# Decoupling the two spins with squares of Cholesky vectors: 4 electrons in 4 orbitals of the singlet B1=C[C]1 with its C2–H bond stretched to 1.20 Å

The singlet C₂HB (SMILES B1=C[C]1, with its heavy atoms numbered from the left), with its C2–H bond stretched from 1.07 to 1.20 Å. Bond lengths in Å: B–C2 1.40; C2–C3 1.49; B–C3 1.48. We keep 4 electrons in 4 localized RHF/cc-pVDZ orbitals, and freeze the other 14. Filled in the mean field: 1 = σ(B–C2–C3), 2 = σ(C2–H). Empty: 3 = σ*(C2–H), 4 = σ*(C2–C3). The exchange integrals (pq|pq) listed below are rounded up, to keep the repulsion positive.

H = Σ h_pq E_pq + ½ Σ (pq|rs) (E_pq E_rs − δ_qr E_ps), where E_pq = a†_p↑ a_q↑ + a†_p↓ a_q↓. It is defined by these rounded integrals, in millihartree, with h_pq = h_qp and (pq|rs) = (qp|rs) = (rs|pq). Any others are zero.
h11 = −2249, h22 = −2110, h33 = −1340, h44 = −1204, h12 = −83, h13 = −14, h14 = −167, h23 = −204, h24 = −31, h34 = −52
(11|11) = 668, (11|22) = 376, (11|33) = 374, (11|44) = 603, (22|22) = 665, (22|33) = 623, (22|44) = 384, (33|33) = 639, (33|44) = 381, (44|44) = 611
(12|12) = 15, (13|13) = 15, (14|14) = 131, (23|23) = 156, (24|24) = 20, (34|34) = 19
(11|12) = −3, (11|13) = −19, (11|14) = 8, (11|23) = 96, (11|24) = 28, (11|34) = −3, (22|12) = 21, (22|13) = 21, (22|14) = 84, (22|23) = 24, (22|24) = −11, (22|34) = −6, (33|12) = 15, (33|13) = 17, (33|14) = 86, (33|23) = −8, (33|24) = −11, (33|34) = −8, (44|12) = −1, (44|13) = −13, (44|14) = −16, (44|23) = 98, (44|24) = 23, (44|34) = −4
(12|13) = 12, (12|14) = 14, (12|23) = 9, (12|24) = 10, (12|34) = 11, (13|14) = 4, (13|23) = −3, (13|24) = 8, (13|34) = 13, (14|23) = 37, (14|24) = −7, (14|34) = −10, (23|24) = 3, (23|34) = −10, (24|34) = 15

Proved bounds are rounded outwards, and the gaps between them come from the printed numbers. Means, estimates and other approximate numbers below are rounded one at a time, so a list of them can miss its exact total in the last digit, and one that shows as zero may just be small. The bounds and gains that are used to compare choices come from unrounded coefficients, so a proof with rounded ones can differ from them. Choices that are combined are tuned again together, so their gains do not simply add.

The aim is to bound the lowest energy E of 4 electrons from below. Every level has a state with two electrons of each spin. One spin then has 6 states, against 36 for both together. So the plan is to pay for the repulsion between opposite spins with squares, and to solve what is left for each spin exactly.

## A trial state

H is small enough to diagonalize numerically, so we use the ground state and its energy to choose a short trial state, allowing up to seven configurations and 26 determinants in all. For an upper bound, mix these configurations, where |2200⟩ means a†_1↑ a†_1↓ a†_2↑ a†_2↓ acting on the vacuum, and so on:
φ1 = |2200⟩
φ2 = |2020⟩
φ3 = |0202⟩
φ4 = |↑↑↓↓⟩ − 2|↑↓↑↓⟩ + |↑↓↓↑⟩ + |↓↑↑↓⟩ − 2|↓↑↓↑⟩ + |↓↓↑↑⟩
φ5 = |0022⟩
The determinant |2200⟩ has the energy −2·2249 − 2·2110 + 668 + 665 + 4·376 − 2·15 = −5911. By the Slater–Condon rules, the lower triangle of ⟨φi|H + 5911|φj⟩ is
φ1: 0
φ2: 156, 1506
φ3: 131, 0, 2055
φ4: 222, 156, 156, 22494
φ5: 0, 131, 156, 222, 3559
Take ψ = 100 φ1 − 10 φ2 − 6 φ3 − φ4 + φ5. Then ⟨ψ|H + 5911|ψ⟩ = −262911 and ⟨ψ|ψ⟩ = 10149, so E ≤ −5911 − 262911/10149 ≤ −5936.9.

## The repulsion between the spins

For one spin, let δn1 be the occupation of orbital 1 less its value in φ1, let T12 = a†_1 a_2 + a†_2 a_1, and so on, and let X_pq be δn_p for p = q and T_pq for p < q. Then
H = −2085 + H↑ + H↓ + C, with C = Σ (pq|rs) X_pq↑ X_rs↓.
Here H↑ has all the terms that act only on up electrons, along with the mean field of the down electrons in φ1, and likewise H↓. Eliminate δn4, since the δn add up to zero, and factorize C by Cholesky's method, each time taking the largest remaining diagonal element among the T that excite φ1. With the vectors rounded, and their weights lowered to keep the rest positive,
C = 154 L1↑ L1↓ + 121 L2↑ L2↓ + 19 L3↑ L3↓ + 11 L4↑ L4↓ + C′
L1 = T23 − 0.01 δn1 − 0.47 δn2 − 0.68 δn3 + 0.06 T12 − 0.02 T13 + 0.24 T14 + 0.02 T24 − 0.06 T34
L2 = T14 + 0.2 δn1 + 0.96 δn2 + 1.04 δn3 + 0.1 T12 + 0.04 T13 − 0.06 T24 − 0.06 T34
L3 = T24 + 0.33 δn1 − 1.31 δn2 − 1.25 δn3 + 0.54 T12 + 0.43 T13 − 0.02 T14 + 0.76 T34
L4 = T13 − 0.86 δn1 + 3.44 δn2 + 2.95 δn3 + 0.65 T12 + 0.01 T14 + 0.01 T23 + 0.02 T24 + 0.61 T34
Exact elimination shows that the matrix of C′ is positive too, so C′ is a sum of more such terms.

## The plain squares

The square (L↑ + L↓)² shows that L↑ L↓ ≥ −½ L↑² − ½ L↓². Using this for every term cancels the repulsion within each spin too, and leaves each spin the one-electron operator
F = −2074 − 575.5 δn1 − 456 δn2 + 239.5 δn3 + 379.5 δn4 − 51 T12 − 8.5 T13 + 9.5 T14 + 14.5 T23 − 5 T24 − 67.5 T34
Its lowest eigenvalue, rounded down and checked in exact arithmetic, gives Onsager's bound, E ≥ −2085 − 2·2074.6 = −6234.2, which is about 297.3 below the upper bound. In φ1, each T_ia from a filled to an empty orbital has ⟨T_ia²⟩ = 1, so these squares have the mean Σ (ia|ia) = 15 + 131 + 156 + 20 = 322.

## Squares that nearly vanish

Let A be the anti-Hermitian partner of L, with a†_i a_a − a†_a a_i in place of each such T_ia, and no other terms. Then L + A annihilates φ1. For any w > 0 and any y,
w |L↑ + y A↑ + L↓/4w|² = ½ L↑ L↓ + w |L↑ + y A↑|² + L↓²/16w,
where |B|² = B†B, and the same square with the spins exchanged pays for the other half. The plain square has w = ¼ and y = 0. With y near 1, a larger w lowers φ1 less, but lowers the state that L excites more. Suppose that L has the weight K, and that the state excited by its first T lies Δ above φ1 in F. If nothing else mattered, the best values would be w = √(Δ² + K²)/4K and y = Δ/√(Δ² + K²), and would raise the bound by K + Δ − √(Δ² + K²).

That estimate takes each vector alone, and ignores all other states and terms. The last column is what each really adds to those above it, with every w and y tuned (computed, not proved).

| vector | K | Δ | estimated w | estimated gain | computed gain |
| --- | --- | --- | --- | --- | --- |
| L1 | 154 | 695.5 | 1.2 | 137.2 | 142.0 |
| L2 | 121 | 955 | 2.0 | 113.4 | 106.8 |
| L3 | 19 | 835.5 | 11.0 | 18.8 | 18.9 |
| L4 | 11 | 815 | 18.5 | 10.9 | 12.0 |

Treat L1, L2, L3 and L4, and keep the plain squares for the rest. Each spin is then left with the matrix F − Σ K (w |L + y A|² + L²/16w − ½ L²). Rounding can spoil the best w and y, so for a proof we tune them three times, with different safety margins, and keep the best rounded set.
Tuning gives (w, y) = (0.98, 0.92) for L1, (w, y) = (1.43, 0.99) for L2, (w, y) = (1.38, 1.03) for L3 and (w, y) = (1.23, 1.04) for L4. With one spin's occupations written in a row, the diagonal elements of its matrix are then about
1100: −1933, 1010: −1840, 0110: −1635, 1001: −1617, 0101: −1748, 0011: −1751
Its lowest eigenvector has a weight of about 0.98 on the mean field, and its lowest eigenvalue is at least −1934.8. So E ≥ −2085 − 2·1934.8 = −5954.6.

The lower bound is at most 17.7 below the upper bound. Evaluating each nonnegative part in ψ shows where that slack lies.

| part | slack |
| --- | --- |
| the squares for L1 | 1.9 |
| the squares for L2 | 2.1 |
| the squares for L3 | 2.2 |
| the squares for L4 | 1.6 |
| the plain squares for the rest of C | 4.8 |
| each spin's matrix, above its lowest eigenvalue | 5.0 |
| rounding of the total and of the rows above | 0.1 |

We also tried measuring each X in the squares from a new centre, found by a numerical search. A proof with the new centres raises the bound by only about 1.2, so keep the simpler one.

## Result

So −5954.6 ≤ E ≤ −5936.9 is proved for this Hamiltonian. The window is 17.7 millihartree wide, against the 25.9 by which the upper bound lies below the mean-field determinant. Diagonalizing in floating point gives E ≈ −5937.5, which isn't part of the proof.

# The same method for 4 electrons in 4 orbitals of the singlet B1=C[C]1 with its C2–H bond stretched to 1.90 Å

The singlet C₂HB (SMILES B1=C[C]1, with its heavy atoms numbered from the left), with its C2–H bond stretched from 1.07 to 1.90 Å. Bond lengths in Å: B–C2 1.40; C2–C3 1.49; B–C3 1.48. We keep 4 electrons in 4 localized RHF/cc-pVDZ orbitals, and freeze the other 14. Filled in the mean field: 1 = σ(B–C2–C3), 2 = σ(C2–H). Empty: 3 = σ*(C2–H), 4 = σ*(C2–C3). The exchange integrals (pq|pq) listed below are rounded up, to keep the repulsion positive.

H = Σ h_pq E_pq + ½ Σ (pq|rs) (E_pq E_rs − δ_qr E_ps), where E_pq = a†_p↑ a_q↑ + a†_p↓ a_q↓. It is defined by these rounded integrals, in units of 10 millihartree, with h_pq = h_qp and (pq|rs) = (qp|rs) = (rs|pq). Any others are zero.
h11 = −217, h22 = −169, h33 = −136, h44 = −113, h12 = −7, h13 = 1, h14 = −13, h23 = −24, h24 = −5, h34 = −4
(11|11) = 66, (11|22) = 34, (11|33) = 33, (11|44) = 60, (22|22) = 50, (22|33) = 49, (22|44) = 34, (33|33) = 51, (33|44) = 34, (44|44) = 61
(12|12) = 2, (13|13) = 2, (14|14) = 13, (23|23) = 16, (24|24) = 2, (34|34) = 2
(11|12) = 1, (11|13) = −3, (11|14) = 1, (11|23) = 10, (11|24) = 3, (22|12) = 2, (22|13) = 2, (22|14) = 7, (22|23) = 4, (33|12) = 1, (33|13) = 2, (33|14) = 6, (33|34) = −1, (44|12) = 1, (44|13) = −2, (44|14) = −2, (44|23) = 11, (44|24) = 3
(12|13) = 1, (12|14) = 2, (12|23) = 2, (12|24) = 1, (12|34) = 1, (13|23) = −1, (13|24) = 1, (13|34) = 1, (14|23) = 4, (14|34) = −1, (23|24) = 1, (23|34) = −1, (24|34) = 1

The aim is to bound the lowest energy E of 4 electrons from below. Every level has a state with two electrons of each spin. One spin then has 6 states, against 36 for both together.

## A trial state

H is small enough to diagonalize numerically, so we use the ground state and its energy to choose a short trial state, allowing up to seven configurations and 26 determinants in all. For an upper bound, mix these configurations, where |20↑↓⟩ means a†_1↑ a†_1↓ a†_3↑ a†_4↓ acting on the vacuum, and so on:
φ1 = |2200⟩
φ2 = |2020⟩
φ3 = |0202⟩
φ4 = |↑↑↓↓⟩ − 2|↑↓↑↓⟩ + |↑↓↓↑⟩ + |↓↑↑↓⟩ − 2|↓↑↓↑⟩ + |↓↓↑↑⟩
φ5 = |20↑↓⟩ − |20↓↑⟩
φ6 = |0022⟩
φ7 = |↑↓20⟩ − |↓↑20⟩
The determinant |2200⟩ has the energy −2·217 − 2·169 + 66 + 50 + 4·34 − 2·2 = −524. By the Slater–Condon rules, the lower triangle of ⟨φi|H + 524|φj⟩ is
φ1: 0
φ2: 16, 63
φ3: 13, 0, 203
φ4: 24, 18, 18, 1746
φ5: 2, −10, 0, 24, 228
φ6: 0, 13, 16, 24, 0, 270
φ7: 2, −6, 0, 36, 2, 0, 198
Take ψ = 100 φ1 − 24 φ2 − 6 φ3 − φ4 − 2 φ5 + 2 φ6 − φ7. Then ⟨ψ|H + 524|ψ⟩ = −52588 and ⟨ψ|ψ⟩ = 10638, so E ≤ −524 − 52588/10638 ≤ −528.94.

## The repulsion between the spins

For one spin, let δn1 be the occupation of orbital 1 less its value in φ1, let T12 = a†_1 a_2 + a†_2 a_1, and so on, and let X_pq be δn_p for p = q and T_pq for p < q. Then
H = −184 + H↑ + H↓ + C, with C = Σ (pq|rs) X_pq↑ X_rs↓.
Eliminate δn4, since the δn add up to zero, and factorize C by Cholesky's method, each time taking the largest remaining diagonal element among the T that excite φ1. With the vectors rounded, and their weights lowered to keep the rest positive,
C = 15.8 L1↑ L1↓ + 11.9 L2↑ L2↓ + 1.9 L3↑ L3↓ + 1.3 L4↑ L4↓ + C′
L1 = T23 − 0.06 δn1 − 0.44 δn2 − 0.69 δn3 + 0.13 T12 − 0.06 T13 + 0.25 T14 + 0.06 T24 − 0.06 T34
L2 = T14 + 0.27 δn1 + 0.89 δn2 + 0.89 δn3 + 0.12 T12 + 0.02 T13 − 0.02 T24 − 0.06 T34
L3 = T13 − 0.58 δn1 + 1.74 δn2 + 1.62 δn3 + 0.56 T12 − 0.03 T23 + 0.55 T24 + 0.49 T34
L4 = T24 + 0.53 δn1 − 3.07 δn2 − 2.81 δn3 + 0.23 T12 + 0.01 T13 + 0.06 T23 + 0.39 T34
Exact elimination shows that the matrix of C′ is positive too, so C′ is a sum of more such terms.

## The plain squares

The square (L↑ + L↓)² shows that L↑ L↓ ≥ −½ L↑² − ½ L↓². Using this for every term cancels the repulsion within each spin too, and leaves each spin the one-electron operator
F = −186.5 − 58.5 δn1 − 36 δn2 − 7.5 δn3 + 36 δn4 − 2 T12 − T13 + 2.5 T14 + T23 − T24 − 4 T34
Its lowest eigenvalue, rounded down and checked in exact arithmetic, gives Onsager's bound, E ≥ −184 − 2·186.64 = −557.28, which is about 28.34 below the upper bound. In φ1, each T_ia from a filled to an empty orbital has ⟨T_ia²⟩ = 1, so these squares have the mean Σ (ia|ia) = 2 + 13 + 16 + 2 = 33.

## Squares that nearly vanish

The last column is what each really adds to those above it, with every w and y tuned (computed, not proved).

| vector | K | Δ | estimated w | estimated gain | computed gain |
| --- | --- | --- | --- | --- | --- |
| L1 | 15.8 | 28.5 | 0.5 | 11.71 | 12.19 |
| L2 | 11.9 | 94.5 | 2.0 | 11.15 | 10.43 |
| L3 | 1.9 | 51 | 6.7 | 1.86 | 1.72 |
| L4 | 1.3 | 72 | 13.8 | 1.29 | 1.55 |

Treat L1, L2, L3 and L4, and keep the plain squares for the rest.
Tuning gives (w, y) = (0.47, 0.79) for L1, (w, y) = (1.46, 1) for L2, (w, y) = (0.84, 0.97) for L3 and (w, y) = (0.82, 1.14) for L4. With one spin's occupations written in a row, the diagonal elements of its matrix are then about
1100: −173.6, 1010: −171.2, 0110: −155.8, 1001: −137.5, 0101: −153.8, 0011: −159.4
Its lowest eigenvector has a weight of about 0.99 on the mean field, and its lowest eigenvalue is at least −173.72. So E ≥ −184 − 2·173.72 = −531.44.

The lower bound is at most 2.50 below the upper bound.

| part | slack |
| --- | --- |
| the squares for L1 | 0.41 |
| the squares for L2 | 0.27 |
| the squares for L3 | 0.42 |
| the squares for L4 | 0.31 |
| the plain squares for the rest of C | 0.63 |
| each spin's matrix, above its lowest eigenvalue | 0.45 |
| rounding of the total and of the rows above | 0.01 |

We also tried measuring each X in the squares from a new centre, found by a numerical search. A proof with the new centres raises the bound by only about 0.16, so keep the simpler one.

## Result

So −531.44 ≤ E ≤ −528.94 is proved for this Hamiltonian. The window is 2.50 wide (about 25 millihartree), against the 4.94 by which the upper bound lies below the mean-field determinant. Diagonalizing in floating point gives E ≈ −529.03, which isn't part of the proof.

# The same method for 4 electrons in 4 orbitals of the singlet B1=C[C]1 with its C2–H bond stretched to 2.25 Å

The singlet C₂HB (SMILES B1=C[C]1, with its heavy atoms numbered from the left), with its C2–H bond stretched from 1.07 to 2.25 Å. Bond lengths in Å: B–C2 1.40; C2–C3 1.49; B–C3 1.48. We keep 4 electrons in 4 localized RHF/cc-pVDZ orbitals, and freeze the other 14. Filled in the mean field: 1 = σ(B–C2–C3), 2 = σ(C2–H). Empty: 3 = σ*(C2–H), 4 = σ*(C2–C3). The exchange integrals (pq|pq) listed below are rounded up, to keep the repulsion positive.

H = Σ h_pq E_pq + ½ Σ (pq|rs) (E_pq E_rs − δ_qr E_ps), where E_pq = a†_p↑ a_q↑ + a†_p↓ a_q↓. It is defined by these rounded integrals, in units of 5 millihartree, with h_pq = h_qp and (pq|rs) = (qp|rs) = (rs|pq). Any others are zero.
h11 = −433, h22 = −320, h33 = −264, h44 = −226, h12 = −20, h13 = 6, h14 = −25, h23 = −51, h24 = −12, h34 = −8
(11|11) = 132, (11|22) = 66, (11|33) = 65, (11|44) = 120, (22|22) = 92, (22|33) = 88, (22|44) = 67, (33|33) = 93, (33|44) = 66, (44|44) = 122
(12|12) = 4, (13|13) = 4, (14|14) = 26, (23|23) = 30, (24|24) = 4, (34|34) = 4
(11|12) = 4, (11|13) = −7, (11|14) = 1, (11|23) = 20, (11|24) = 7, (11|34) = −1, (22|12) = 3, (22|13) = 3, (22|14) = 13, (22|23) = 12, (22|34) = −1, (33|12) = 1, (33|13) = 3, (33|14) = 11, (33|34) = −1, (44|12) = 4, (44|13) = −6, (44|14) = −3, (44|23) = 22, (44|24) = 6
(12|13) = 1, (12|14) = 3, (12|23) = 5, (12|24) = 2, (12|34) = 2, (13|23) = −2, (13|24) = 1, (13|34) = 2, (14|23) = 8, (14|24) = 1, (14|34) = −3, (23|24) = 2, (23|34) = −1, (24|34) = 2

The aim is to bound the lowest energy E of 4 electrons from below. Every level has a state with two electrons of each spin. One spin then has 6 states, against 36 for both together.

## A trial state

H is small enough to diagonalize numerically, so we use the ground state and its energy to choose a short trial state, allowing up to seven configurations and 26 determinants in all. For an upper bound, mix these configurations, where |↑↓20⟩ means a†_1↑ a†_2↓ a†_3↑ a†_3↓ acting on the vacuum, and so on:
φ1 = |2200⟩
φ2 = |2020⟩
φ3 = |0202⟩
φ4 = |↑↑↓↓⟩ − 2|↑↓↑↓⟩ + |↑↓↓↑⟩ + |↓↑↑↓⟩ − 2|↓↑↓↑⟩ + |↓↓↑↑⟩
φ5 = |↑↓20⟩ − |↓↑20⟩
φ6 = |2↑↓0⟩ − |2↓↑0⟩
φ7 = |20↑↓⟩ − |20↓↑⟩
The determinant |2200⟩ has the energy −2·433 − 2·320 + 132 + 92 + 4·66 − 2·4 = −1026. By the Slater–Condon rules, the lower triangle of ⟨φi|H + 1026|φj⟩ is
φ1: 0
φ2: 30, 109
φ3: 26, 0, 408
φ4: 48, 36, 36, 3348
φ5: 4, −24, 0, 78, 360
φ6: 0, −24, 0, −12, 10, 160
φ7: 4, −22, 0, 72, 6, −4, 424
Take ψ = 100 φ1 − 26 φ2 − 6 φ3 − φ4 − 2 φ5 − 3 φ6 − 2 φ7. Then ⟨ψ|H + 1026|ψ⟩ = −109280 and ⟨ψ|ψ⟩ = 10758, so E ≤ −1026 − 109280/10758 ≤ −1036.15.

## The repulsion between the spins

For one spin, let δn1 be the occupation of orbital 1 less its value in φ1, let T12 = a†_1 a_2 + a†_2 a_1, and so on, and let X_pq be δn_p for p = q and T_pq for p < q. Then
H = −356 + H↑ + H↓ + C, with C = Σ (pq|rs) X_pq↑ X_rs↓.
Eliminate δn4, since the δn add up to zero, and factorize C by Cholesky's method, each time taking the largest remaining diagonal element among the T that excite φ1. With the vectors rounded, and their weights lowered to keep the rest positive,
C = 29.8 L1↑ L1↓ + 23.6 L2↑ L2↓ + 3.8 L3↑ L3↓ + 3.4 L4↑ L4↓ + C′
L1 = T23 − 0.07 δn1 − 0.33 δn2 − 0.73 δn3 + 0.17 T12 − 0.07 T13 + 0.27 T14 + 0.07 T24 − 0.03 T34
L2 = T14 + 0.19 δn1 + 0.78 δn2 + 0.83 δn3 + 0.07 T12 + 0.02 T13 + 0.02 T24 − 0.12 T34
L3 = T13 − 0.32 δn1 + 2.07 δn2 + 1.84 δn3 + 0.34 T12 + 0.02 T14 + 0.02 T23 + 0.3 T24 + 0.52 T34
L4 = T24 + 0.41 δn1 − 2.3 δn2 − 1.99 δn3 + 0.35 T12 − 0.02 T14 − 0.03 T23 + 0.44 T34
Exact elimination shows that the matrix of C′ is positive too, so C′ is a sum of more such terms.

## The plain squares

The square (L↑ + L↓)² shows that L↑ L↓ ≥ −½ L↑² − ½ L↓². Using this for every term cancels the repulsion within each spin too, and leaves each spin the one-electron operator
F = −367 − 120 δn1 − 69 δn2 − 23.5 δn3 + 70 δn4 − 9 T12 − T13 + 2 T14 + 5.5 T23 − 2 T24 − 12.5 T34
Its lowest eigenvalue, rounded down and checked in exact arithmetic, gives Onsager's bound, E ≥ −356 − 2·367.72 = −1091.44, which is about 55.29 below the upper bound. In φ1, each T_ia from a filled to an empty orbital has ⟨T_ia²⟩ = 1, so these squares have the mean Σ (ia|ia) = 4 + 26 + 30 + 4 = 64.

## Squares that nearly vanish

The last column is what each really adds to those above it, with every w and y tuned (computed, not proved).

| vector | K | Δ | estimated w | estimated gain | computed gain |
| --- | --- | --- | --- | --- | --- |
| L1 | 29.8 | 45.5 | 0.5 | 20.91 | 20.15 |
| L2 | 23.6 | 190 | 2.0 | 22.14 | 20.17 |
| L3 | 3.8 | 96.5 | 6.4 | 3.73 | 4.95 |
| L4 | 3.4 | 139 | 10.2 | 3.36 | 1.35 |

Treat L1, L2, L3 and L4, and keep the plain squares for the rest.
Tuning gives (w, y) = (0.35, 0.77) for L1, (w, y) = (1.51, 0.99) for L2, (w, y) = (1.08, 1.27) for L3 and (w, y) = (0.77, 0.73) for L4. With one spin's occupations written in a row, the diagonal elements of its matrix are then about
1100: −343.7, 1010: −335.4, 0110: −319.3, 1001: −268.6, 0101: −303.1, 0011: −315.2
Its lowest eigenvector has a weight of about 0.97 on the mean field, and its lowest eigenvalue is at least −344.42. So E ≥ −356 − 2·344.42 = −1044.84.

The lower bound is at most 8.69 below the upper bound.

| part | slack |
| --- | --- |
| the squares for L1 | 2.22 |
| the squares for L2 | 0.70 |
| the squares for L3 | 1.17 |
| the squares for L4 | 1.08 |
| the plain squares for the rest of C | 1.26 |
| each spin's matrix, above its lowest eigenvalue | 2.24 |
| rounding of the total and of the rows above | 0.02 |

## Recentring

Each spin can now move away from the mean field without paying for the repulsion between the two spins' displacements. To make it pay, measure each X from a new centre x. Then
C = Σ (pq|rs) [(X↑ − x)_pq (X↓ − x)_rs + x_pq (X↑ + X↓ − x)_rs].
Treat the first term as before, with the same A, and give each spin its own linear term and half of the constant. The best centres are the means of the X in the lowest state, or mixture of states, that results.

In the present eigenvector, the largest means are about −0.22 for T13, −0.16 for T14 and −0.23 for T23. A numerical search leads to the centres −0.01 for δn1, −0.11 for δn2, 0.11 for δn3, 0.01 for δn4, 0.06 for T12, −0.03 for T13, −0.01 for T23, 0.01 for T24 and 0.04 for T34.
Tuning gives (w, y) = (0.4, 0.76) for L1, (w, y) = (1.5, 0.99) for L2, (w, y) = (0.73, 1.04) for L3 and (w, y) = (0.68, 0.98) for L4. With one spin's occupations written in a row, the diagonal elements of its matrix are then about
1100: −342.9, 1010: −336.5, 0110: −301.6, 1001: −260.2, 0101: −301.2, 0011: −307.0
Its lowest eigenvector has a weight of about 1.00 on the mean field, and its lowest eigenvalue is at least −342.98. So E ≥ −356 − 2·342.98 = −1041.96.

The lower bound is at most 5.81 below the upper bound.

| part | slack |
| --- | --- |
| the squares for L1 | 1.42 |
| the squares for L2 | 0.71 |
| the squares for L3 | 0.79 |
| the squares for L4 | 0.81 |
| the plain squares for the rest of C | 1.26 |
| each spin's matrix, above its lowest eigenvalue | 0.82 |

## Result

So −1041.96 ≤ E ≤ −1036.15 is proved for this Hamiltonian. The window is 5.81 wide (about 29 millihartree), against the 10.15 by which the upper bound lies below the mean-field determinant. Diagonalizing in floating point gives E ≈ −1036.43, which isn't part of the proof.